Ground-state conditions on ⟨ZZ⟩ for the transverse-field Ising antiferromagnet on the trillium lattice, h = 3.5

Spins 1/2 with Pauli matrices X, Y, Z sit on the infinite trillium lattice (a chiral cubic net with three triangles at each site). Its 3D cell has four sites (A1 to A4), and A2(0,0,−1) is A2 shifted by (0,0,−1) cells. Each cell's twelve bonds are equivalent, with J = 1: A1–A2, A1–A2(0,0,−1), A1–A3, A1–A3(0,1,0), A1–A4, A1–A4(1,0,0), A2–A3, A2–A3(1,0,0), A2–A4(1,0,1), A2–A4(1,−1,1), A3–A4(0,−1,0), A3–A4(0,−1,1).
H = Σ J ZᵢZⱼ − h Σ Xᵢ counts each bond once, with h = 3.5. Bound z, the mean of ⟨ZZ⟩ over the bonds, from both sides, for every periodic state that has the least energy per site, e.

Bounds and ranges are rounded outwards (lower ends down, upper ends up). Widths and percentages come from the printed numbers.

Let z be the mean of ⟨ZZ⟩ over the bonds and x that of ⟨X⟩ over the sites. Then e = 3z − 3.5 x. A ground state is stationary, ⟨[H, O]⟩ = 0 for any local O. It is also stable, ⟨P†[H, P]⟩ ≥ 0, as no local operator P can lower its energy (Bratteli–Kishimoto–Robinson). Both conditions are linear in the state, so they survive averaging over symmetries.

Call A1 site 0 and its neighbours A2, A3, A4, A2(0,0,−1), A3(0,1,0), A4(1,0,0) sites 1 to 6. Then
  [H, Z₀]/2i = 3.5 Y₀
  [H, Y₀]/2i = −3.5 Z₀ − X₀Z₁ − X₀Z₂ − X₀Z₃ − X₀Z₄ − X₀Z₅ − X₀Z₆
For P = aZ₀ + ibY₀, stability reads a²(3.5 x) + 2ab(3.5) + b²(3.5 x − 6z) ≥ 0 for all real a and b. So x > 0 and, since |⟨ZZ⟩| ≤ 1, the determinant gives 3.5 x² + 6x ≥ 3.5. That alone proves x ≥ 0.459.
Stationarity of Y₀Z₁, with equivalent strings merged, is
  −x + 3.5 ⟨Y₀Y₁⟩ − 3.5 z − ⟨X₀Z₁Z₂⟩ − ⟨X₀Z₁Z₃⟩ − ⟨X₀Z₁Z₄⟩ − 2⟨X₀Z₁Z₅⟩ = 0.

Any state bounds e from above. These repeat a unit along the given cell vectors, perhaps with commuting or disjoint gates on top, so that interval arithmetic can evaluate them on the infinite lattice.
optimized unit | repeated by | e ≤
four unentangled spins | (1,0,0) (0,1,0) (0,0,1) | −3.5 + 10⁻⁶
four spins with 12 commuting gates exp(−iθSᶻSᶻ), one a bond, in local axes | (1,0,0) (0,1,0) (0,0,1) | −3.6784
one 16-site cluster | (1,1,0) (1,0,−2) (1,−1,0) | −3.6105
one 16-site cluster joined by four 4-site gates | (1,1,1) (1,1,−1) (1,−1,1) | −3.6646

The matrix ⟨P†Q⟩ over any list of operators is positive semidefinite in every state. A ground state averaged over symmetries keeps its energy, so entries can be equated under translations and 24 point operations, and many vanish or coincide by spin symmetries and time reversal. Optimizing over the remaining entries, or moments, is a semidefinite program, whose dual certificate is verified in interval arithmetic. The list is centred on A1, with 1 included, and reach is the sum of an operator's sites' distances from the centre, in bonds. This positivity uses X, Y, Z to reach 1 (21); H's own bond strings to reach 2 (9); other Pauli strings on bonds to reach 1 (48); products of spins two steps apart to reach 2 (324). Stability uses X, Y, Z to reach 1 (21); bond strings to reach 1 (54). The equations come from those short products O of two listed operators whose commutator needs no new moment. Each row minimizes and maximizes z, and also e where no trial energy is assumed.
row | constraints | moments | equations | z | width, of the possible 2 | e | seconds for z
1 | positivity, and e at most the unentangled state's | 1464 | 0 | −0.245 to 0.001 | 12% | ≥ −3.6927 | 4
2 | positivity, and e at most the best trial state's | 1464 | 0 | −0.158 to −0.090 | 3.4% | ≥ −3.6927 | 6
3 | positivity and stationarity, with no trial state | 1464 | 22 | −0.332 to 0.710 | 52% | −3.6926 to 4.0520 | 5
4 | row 3, and stability for P on one site | 1464 | 22 | −0.165 to −0.082 | 4.2% | −3.6926 to −3.5087 | 5
5 | row 3, and stability for sums of one-site operators | 1464 | 22 | −0.138 to −0.106 | 1.6% | −3.6926 to −3.6455 | 6
6 | row 5, with bond strings in those sums | 1464 | 22 | −0.126 to −0.111 | 0.75% | −3.6926 to −3.6823 | 6
7 | row 6 without stationarity | 1464 | 0 | −0.131 to −0.110 | 1.1% | −3.6926 to −3.6819 | 7
8 | row 6, and e at most the best trial state's | 1464 | 22 | −0.126 to −0.111 | 0.75% | ≥ −3.6926 | 7
9 | row 8 with longer lists | 3373 | 211 | −0.123 to −0.115 | 0.40% | ≥ −3.6906 | 48

Row 9 takes X, Y, Z to reach 2 (93); H's own bond strings to reach 4 (60); other Pauli strings on bonds to reach 2 (72) for positivity and X, Y, Z to reach 2 (93); bond strings to reach 2 (81) for stability. The trial energy alone (row 2) leaves a window of 0.068, stability and stationarity alone (row 6) leave 0.015, and together (row 8) they leave 0.015. With no wavefunction at all, the conditions prove e ≤ −3.6823, which beats every trial state here.

The rows' certificates aren't printed. Row 9 gives the best lower bound on e, and row 6 the best upper one. So −3.6906 ≤ e ≤ −3.6823, which is 0.1823 to 0.1906 below the unentangled state's −3.5. Diagonalizing 16 sites with periods (1,0,1) (1,0,−1) (0,2,0) gives an uncertified −3.6764, which the upper bound rules out for the infinite lattice.
The result is −0.123 ≤ z ≤ −0.115, from row 9. The unentangled state has 0.000, which is ruled out, and the best trial state has −0.107, which is ruled out. Row 8 also bounds other symmetry-averaged means:
mean | proved range
x | 0.946 to 0.957
ZZ on A1–A2(−1,0,0) (2 steps apart) | 0.003 to 0.023
ZZ on A1–A1(1,0,0) (2 steps apart) | −0.002 to 0.046
ZZ on A1–A2(1,0,0) (3 steps apart) | −0.057 to 0.032
ZZ on A1–A1(1,1,0) (3 steps apart) | −0.062 to 0.073
ZZ on A1–A2(−1,0,1) (4 steps apart) | −0.084 to 0.100

At other fields, row 6 needs no trial state to give:
h | z | e | width of e's range, relative to its lower end
0.5 | −0.332 to −0.184 | −1.2503 to −0.8271 | 34%
1.5 | −0.289 to −0.174 | −1.9178 to −1.7893 | 6.7%
2.5 | −0.181 to −0.138 | −2.7635 to −2.7303 | 1.2%
4.5 | −0.099 to −0.092 | −4.6524 to −4.6480 | 0.095%
5.5 | −0.082 to −0.078 | −5.6264 to −5.6241 | 0.041%
7.5 | −0.062 to −0.060 | −7.5944 to −7.5935 | 0.012%